Density-matrix bounds for methanethiol (CH₃SH) as C–S–H4 bends, (8e, 8o)

The model geometry is Cs, with these bond lengths in Å: C–S 1.81; C–H1, C–H3 1.09; C–H2 1.09; S–H4 1.35. Angles: H2–C–S 106°, H1–C–S 112°, H4–S–C 97°. Dihedrals: H1–C–S–H4 62°, H2–C–S–H4 180°. From there the angle C–S–H4 is set to θ = 75°, 90°, 105°, 120°, 135°, 150°, 165° and 180°, the two arms turning rigidly. At each point H is the Coulomb Hamiltonian of 8 electrons in the 8 natural orbitals of a ¹A′ CASSCF/cc-pVDZ solution, with 9 inner orbitals (7 a′, 2 a″) kept full. This finite model is defined by its integrals in double precision, and its lower bounds say nothing about the continuum.

Orbitals at 90° (Cs labels; main atomic weights):
1 (a′): σ(C–H1, C–H3); H1/H3 1s 38%, C 2s 27%, C 2p 25%
2 (a″): σ(C–H1, C–H3); C 2p 55%, H1/H3 1s 44%
3 (a′): σ(C–S, S–H4); S 3p 51%, H4 1s 23%
4 (a′): σ(C–S, S–H4); S 3p 48%, C 2p 25%
5 (a′): σ*(C–S); S 3p 46%, C 2p 21%, H4 1s 14%
6 (a′): σ*(S–H4); H4 1s 37%, S 3p 32%
7 (a″): σ*(C–H1, C–H3); H1/H3 1s 53%, C 2p 38%
8 (a′): σ*(C–H1, C–H3); H1/H3 1s 48%, C 2p 27%

E(θ) is H's lowest singlet eigenvalue, in millihartree (mEh) from −437.722 hartree. The correlation energy will mean its depth below the restricted Hartree–Fock solution of H that is reached from Φ, the closed-shell determinant of these orbitals with most weight in that state. How do the lower bounds hold up along this path, and do MP2 or coupled cluster fall below them?

Energy bounds are rounded outwards (lower ones down, upper ones up), and MP2, CCSD and CCSD(T) energies towards E. The bounds' gaps, and the percentages that follow, come from the printed numbers.

⟨H⟩ is linear in the one- and two-electron density matrices (the moments), so its minimum under conditions that every state obeys is a lower bound, here certified in interval arithmetic. The minimizing moments are called the optimum. With annihilators a, occupations n = a†a and their total N, ⟨B†B⟩ ≥ 0 for any linear combination B of monomials aa (D), a†a† (Q) or a†a (G). For aaa (T1) or a†aa (T2), the three-electron terms cancel in ⟨B†B + BB†⟩ ≥ 0. The moments are spin-invariant, and obey the sum rules ⟨X(N − 8)⟩ = ⟨XS_z⟩ = 0 for X = 1 or a†a.

Full CI gives the trial state Ψ (¹A′), which is numerically exact, so the gaps below are the lower bounds' own slack.
θ | natural occupations | weight of Φ | correlation energy | E ≤
75° | 1.98 1.98 1.98 1.97 0.03 0.02 0.02 0.02 | 0.95 | 78.0 | −60.141
90° | 1.98 1.98 1.98 1.97 0.03 0.02 0.02 0.02 | 0.96 | 75.6 | −75.810
105° | 1.98 1.98 1.98 1.97 0.03 0.02 0.02 0.02 | 0.96 | 74.8 | −75.831
120° | 1.98 1.98 1.98 1.97 0.03 0.02 0.02 0.02 | 0.96 | 75.3 | −62.758
135° | 1.98 1.98 1.97 1.97 0.04 0.02 0.02 0.02 | 0.95 | 76.9 | −38.938
150° | 1.98 1.98 1.97 1.97 0.05 0.02 0.02 0.02 | 0.95 | 78.9 | −7.178
165° | 1.98 1.98 1.97 1.96 0.05 0.02 0.02 0.01 | 0.95 | 79.4 | 27.405
180° | 1.99 1.98 1.98 1.96 0.04 0.02 0.02 0.01 | 0.95 | 74.6 | 50.727

Lower bounds, with each gap as a share of the correlation energy:
θ | DQ | DQG | DQG+T1 | DQG+T1+T2
75° | −308 (318%) | −65.42 (6.8%) | −61.309 (1.5%) | −60.281 (0.18%)
90° | −332 (339%) | −81.17 (7.1%) | −76.856 (1.4%) | −75.936 (0.17%)
105° | −347 (363%) | −81.23 (7.2%) | −76.913 (1.4%) | −75.954 (0.16%)
120° | −350 (381%) | −67.92 (6.9%) | −63.913 (1.5%) | −62.881 (0.16%)
135° | −342 (394%) | −43.90 (6.5%) | −40.155 (1.6%) | −39.063 (0.16%)
150° | −327 (405%) | −12.10 (6.2%) | −8.467 (1.6%) | −7.305 (0.16%)
165° | −285 (393%) | 22.19 (6.6%) | 26.006 (1.8%) | 27.273 (0.17%)
180° | −163 (286%) | 45.03 (7.6%) | 49.155 (2.1%) | 50.603 (0.17%)
mean seconds | 0.3 | 0.5 | 1.1 | 7.6

Next is the DQG optimum, uncertified. An eigenvalue is the least value of a condition's mean square over B with coefficients of norm 1 (– if above −10⁻⁵).
θ | DQG gap | largest difference from Ψ's occupations | T1 eigenvalue | T2 eigenvalue | gap closed by T1
75° | 5.279 | 0.0040 | −0.0036 | −0.0055 | 78%
90° | 5.36 | 0.0029 | −0.0038 | −0.0057 | 80%
105° | 5.399 | 0.0031 | −0.0041 | −0.0059 | 80%
120° | 5.162 | 0.0031 | −0.0036 | −0.0055 | 78%
135° | 4.962 | 0.0027 | −0.0033 | −0.0049 | 75%
150° | 4.922 | 0.0032 | −0.0033 | −0.0048 | 74%
165° | 5.215 | 0.0037 | −0.0035 | −0.0050 | 73%
180° | 5.697 | 0.0030 | −0.0036 | −0.0050 | 72%

At 90°, Ψ has the leading weights |22220000⟩ 0.956, |22111100⟩ 0.0060, |22202000⟩ 0.0056 (digits are occupations of that point's natural orbitals, in order). The DQG optimum violates T2, for example on orbitals 1 [σ(C–H1, C–H3)], 3, 4 [σ(C–S, S–H4)], 5 [σ*(C–S)] and 6 [σ*(S–H4)]. Take B₁ = a†₆↓a₅↑a₃↑, B₂ = a†₆↓a₅↑a₁↑ and B₃ = a†₆↓a₆↑a₄↑ (braces are anticommutators).
rounded mean of | Ψ | DQG
{B₁†, B₁} = n₃↑n₅↑(1−n₆↓) + (1−n₃↑)(1−n₅↑)n₆↓ = n₆↓ + n₃↑n₅↑ − n₃↑n₆↓ − n₅↑n₆↓ | 0.0124 | 0.0145
{B₂†, B₂} = n₁↑n₅↑(1−n₆↓) + (1−n₁↑)(1−n₅↑)n₆↓ | 0.0093 | 0.0087
{B₃†, B₃} = n₄↑n₆↑(1−n₆↓) + (1−n₄↑)(1−n₆↑)n₆↓ | 0.0047 | 0.0024
{B₁†, B₂} = [n₅↑(1−n₆↓) − (1−n₅↑)n₆↓]a†₃↑a₁↑ = (n₅↑ − n₆↓)a†₃↑a₁↑ | −0.0002 | −0.0001
{B₁†, B₃} = [(1−n₆↓) + n₆↓]a†₃↑a†₅↑a₆↑a₄↑ = a†₃↑a†₅↑a₆↑a₄↑ | −0.0057 | −0.0060
{B₂†, B₃} = [(1−n₆↓) + n₆↓]a†₁↑a†₅↑a₆↑a₄↑ = a†₁↑a†₅↑a₆↑a₄↑ | 0.0026 | 0.0031
For B = B₁ − B₂ + 2B₃, the last column gives ⟨B†B + BB†⟩ = 0.0145 + 0.0087 + 4×0.0024 + 2×0.0001 − 4×0.0060 − 4×0.0031 = −0.0034, against 0.0077 in Ψ. Alone, this 3×3 block gives E ≥ −81.11, closing 1.1% of the gap.

That optimum also violates T1, for example on orbitals 1 [σ(C–H1, C–H3)], 3, 4 [σ(C–S, S–H4)], 5 [σ*(C–S)] and 6 [σ*(S–H4)]. Take B₁ = a₅↑a₃↑a₁↑ and B₂ = a₆↑a₄↑a₃↑.
rounded mean of | Ψ | DQG
{B₁†, B₁} = n₁↑n₃↑n₅↑ + (1−n₁↑)(1−n₃↑)(1−n₅↑) = 1 − n₁↑ − n₃↑ − n₅↑ + n₁↑n₃↑ + n₁↑n₅↑ + n₃↑n₅↑ | 0.0092 | 0.0079
{B₂†, B₂} = n₃↑n₄↑n₆↑ + (1−n₃↑)(1−n₄↑)(1−n₆↑) | 0.0011 | 0.0002
{B₁†, B₂} = −[n₃↑ + (1−n₃↑)]a†₁↑a†₅↑a₆↑a₄↑ = −a†₁↑a†₅↑a₆↑a₄↑ | −0.0026 | −0.0031
In the last column the cross term's size exceeds the Cauchy–Schwarz limit √(0.0079×0.0002) = 0.0013. For B = B₁ + 2B₂, ⟨B†B + BB†⟩ = 0.0079 + 4×0.0002 − 4×0.0031 = −0.0037, against 0.0032 in Ψ. Alone, this 2×2 block gives E ≥ −81.12, closing 0.9% of the gap.

At 180°, where the DQG gap is largest in mEh, Ψ has the leading weights |22220000⟩ 0.954, |22202000⟩ 0.015, |21120110⟩ 0.0068. The DQG optimum violates T1, for example on orbitals 2, 3 [σ(C–H1, C–H3)] and 7 [σ*(C–H1, C–H3)]. Take B₁ = a₃↓a₃↑a₂↑ and B₂ = a₇↓a₇↑a₂↑.
rounded mean of | Ψ | DQG
{B₁†, B₁} = n₂↑n₃↑n₃↓ + (1−n₂↑)(1−n₃↑)(1−n₃↓) = 1 − n₂↑ − n₃↑ − n₃↓ + n₂↑n₃↑ + n₂↑n₃↓ + n₃↑n₃↓ | 0.9787 | 0.9805
{B₂†, B₂} = n₂↑n₇↑n₇↓ + (1−n₂↑)(1−n₇↑)(1−n₇↓) | 0.0023 | 0.0000
{B₁†, B₂} = [n₂↑ + (1−n₂↑)]a†₃↑a†₃↓a₇↓a₇↑ = a†₃↑a†₃↓a₇↓a₇↑ | −0.0341 | −0.0337
In the last column B₂ has a mean square of about zero, which by Cauchy–Schwarz leaves no room for such a cross term. For B = B₁ + 18B₂, ⟨B†B + BB†⟩ = 0.9805 + 324×0.0000 − 36×0.0337 = −0.2327, against 0.4963 in Ψ. Alone, this 2×2 block gives E ≥ 45.06, closing 0.5% of the gap.

That optimum also violates T2, for example on orbitals 2 [σ(C–H1, C–H3)] and 6, 7 [σ*(C–H1, C–H3)]. Take B₁ = a†₇↓a₆↑a₂↑ and B₂ = a†₆↓a₇↑a₂↑.
rounded mean of | Ψ | DQG
{B₁†, B₁} = n₂↑n₆↑(1−n₇↓) + (1−n₂↑)(1−n₆↑)n₇↓ = n₇↓ + n₂↑n₆↑ − n₂↑n₇↓ − n₆↑n₇↓ | 0.0093 | 0.0111
{B₂†, B₂} = n₂↑(1−n₆↓)n₇↑ + (1−n₂↑)n₆↓(1−n₇↑) | 0.0024 | 0.0000
{B₁†, B₂} = −[n₂↑ + (1−n₂↑)]a†₆↑a†₆↓a₇↓a₇↑ = −a†₆↑a†₆↓a₇↓a₇↑ | −0.0036 | −0.0031
In the last column B₂ has a mean square of about zero, which by Cauchy–Schwarz leaves no room for such a cross term. For B = B₁ + 3B₂, ⟨B†B + BB†⟩ = 0.0111 + 9×0.0000 − 6×0.0031 = −0.0075, against 0.0093 in Ψ. Alone, this 2×2 block gives E ≥ 45.06, closing 0.5% of the gap.

MP2, CCSD (iterated from the CISD amplitudes) and CCSD(T) are floating-point values for the same H, on the restricted Hartree–Fock solution that Φ relaxes to.
θ | HOMO–LUMO gap (hartree) | MP2 | CCSD | CCSD(T)
75° | 0.86 | −39.8 | −59.85 | −60.027
90° | 0.94 | −56.0 | −75.54 | −75.710
105° | 1.00 | −56.2 | −75.54 | −75.730
120° | 0.93 | −42.8 | −62.44 | −62.651
135° | 0.85 | −18.1 | −38.56 | −38.821
150° | 0.78 | 14.7 | −6.72 | −7.048
165° | 0.75 | 49.5 | 27.94 | 27.546
180° | 0.75 | 70.8 | 51.22 | 50.840
All the values shown lie above the upper bounds, and so above E.

One point's lower bound and another's upper bound enclose E(180°) − E(105°), which the trial energies put at 126.558.
conditions | at least | at most | width over that
DQG | 45.03 − (−75.831) = 120.861 | 50.727 − (−81.23) = 131.957 | 8.8%
DQG+T1 | 49.155 − (−75.831) = 124.986 | 50.727 − (−76.913) = 127.64 | 2.1%
DQG+T1+T2 | 50.603 − (−75.831) = 126.434 | 50.727 − (−75.954) = 126.681 | 0.20%
Even the last rung cannot show that 105° is lower than 90°.